H₂⁺ in a hard spheroid

Let r₁ and r₂ be the distances from z = −2 and z = 2 on the axis. An electron is kept to r₁ + r₂ < 6, with ψ = 0 on the boundary and H = −½∇² − 1/r₁ − 1/r₂, in atomic units. Enclose E, the lowest level with L_z = 2, in the 3D continuum.

Bounds are rounded outwards (lower ones down, upper ones up), as are the least and greatest ratios before they are added. Gaps come from the printed numbers.

Removing the wall and merging the charges gives E ≥ −2/9.

With ξ, η = (r₁ ± r₂)/4 and ψ = (x + iy)² f(ξ)g(η), 2r₁r₂(H − ε)ψ/ψ = α(ξ) + β(η), where
  αf = (1 − ξ²)f″ − 6ξf′ − (8εξ² + 8ξ)f,
  βg = (η² − 1)g″ + 6ηg′ + 8εη²g.
For positive f and g that vanish at the wall, min α + min β ≥ 0 proves E ≥ ε, and max α + max β ≤ 0 proves E ≤ ε, since (H − ε)ψ/ψ then has one sign (Barta). Put ξ = 1 + ½t in f and η = 1 − 2t in g, with derivatives in t from now on. When a quotient's numerator and denominator are expanded in t^j(1 − t)^(n − j), it is a weighted mean of the ratios of their coefficients.

At ε = 2:
  αf = −(4t + t²)f″ − (12 + 6t)f′ − (24 + 20t + 4t²)f, and a finite α needs f″(1) = −(18/5)f′(1),
  f = (1 − t)(19 − 19t + 5t²) = 19 − 38t + 24t² − 5t³,
  α = (−8t + 64t² − 24t³ − 20t⁴)/(19 − 19t + 5t²),
  with ratios 0/19 ≈ 0.000, −8/57 ≈ −0.140, 40/62 ≈ 0.645, 80/29 ≈ 2.759, 12/5 ≈ 2.400.
  βg = −(t − t²)g″ − (3 − 6t)g′ + (16 − 64t + 64t²)g,
  g = 1 + 5t + 2t² − 13t³ + 5t⁴ + t⁵,
  β = (1 + 30t − t² − 448t³ + 1185t⁴ − 1086t⁵ + 256t⁶ + 64t⁷)/(1 + 5t + 2t² − 13t³ + 5t⁴ + t⁵),
  with ratios 1/1 ≈ 1.000, 37/12 ≈ 3.083, 200/53 ≈ 3.774, 32/107 ≈ 0.299, 18/108 ≈ 0.167, 242/54 ≈ 4.481, 29/12 ≈ 2.417, 1/1 ≈ 1.000.
Since −0.15 + 0.16 > 0, E ≥ 2.

At ε = 2.5:
  αf = −(4t + t²)f″ − (12 + 6t)f′ − (28 + 24t + 5t²)f,
  f = (1 − t)(56 − 55t + 14t²) = 56 − 111t + 69t² − 14t³,
  α = (−236 − 14t + 312t² − 61t³ − 70t⁴)/(56 − 55t + 14t²),
  with ratios −236/56 ≈ −4.214, −958/169 ≈ −5.669, −1146/185 ≈ −6.195, −423/87 ≈ −4.862, −69/15 ≈ −4.600.
  βg = −(t − t²)g″ − (3 − 6t)g′ + (20 − 80t + 80t²)g,
  g = 1 + 6t + 7t² − 19t³ − 8t⁴ + 21t⁵ − 7t⁶,
  β = (2 + 20t + 123t² − 724t³ + 897t⁴ + 926t⁵ − 2922t⁶ + 2240t⁷ − 560t⁸)/(1 + 6t + 7t² − 19t³ − 8t⁴ + 21t⁵ − 7t⁶),
  with ratios 2/1 ≈ 2.000, 36/14 ≈ 2.571, 319/77 ≈ 4.143, 546/205 ≈ 2.663, −38/282 ≈ −0.135, 546/205 ≈ 2.663, 319/77 ≈ 4.143, 36/14 ≈ 2.571, 2/1 ≈ 2.000.
Since −4.21 + 4.15 < 0, E ≤ 2.5.

Polynomials fitted to flatten α and β do better, and are checked exactly. Numerical solutions guide the fits and each ε. The ranges are taken at ε ≈ E, and gaps are relative to the rise 2.45 above the free level for charge 2.
degree | range of α | range of β | lower | upper | relative gap | seconds
2 | 34 | 4.6 | 1.3 | 5.3 | 1.6 | 0.2
3 | 0.58 | 4.6 | 2.02 | 2.92 | 0.37 | 0.2
4 | 0.59 | 0.56 | 2.17 | 2.30 | 0.053 | 0.2
6 | 0.0027 | 0.037 | 2.2258 | 2.2296 | 0.0016 | 0.1
8 | 6.6e-6 | 0.0016 | 2.22754 | 2.22769 | 6.1e-5 | 0.2
11 | 1.2e-9 | 4.6e-5 | 2.2276114 | 2.2276158 | 1.8e-6 | 0.2
15 | 5.8e-14 | 1.6e-8 | 2.2276135971 | 2.2276135987 | 6.5e-10 | 0.2
α and β approach the separation constants −2.084 and 2.084 (uncertified).

Scaling the wall and both foci together:
focus's z | lower | upper
1.4 | 5.082835 | 5.082836
1.8 | 2.858474 | 2.858475
2 | 2.227613 | 2.227614
2.8 | 0.956954 | 0.956955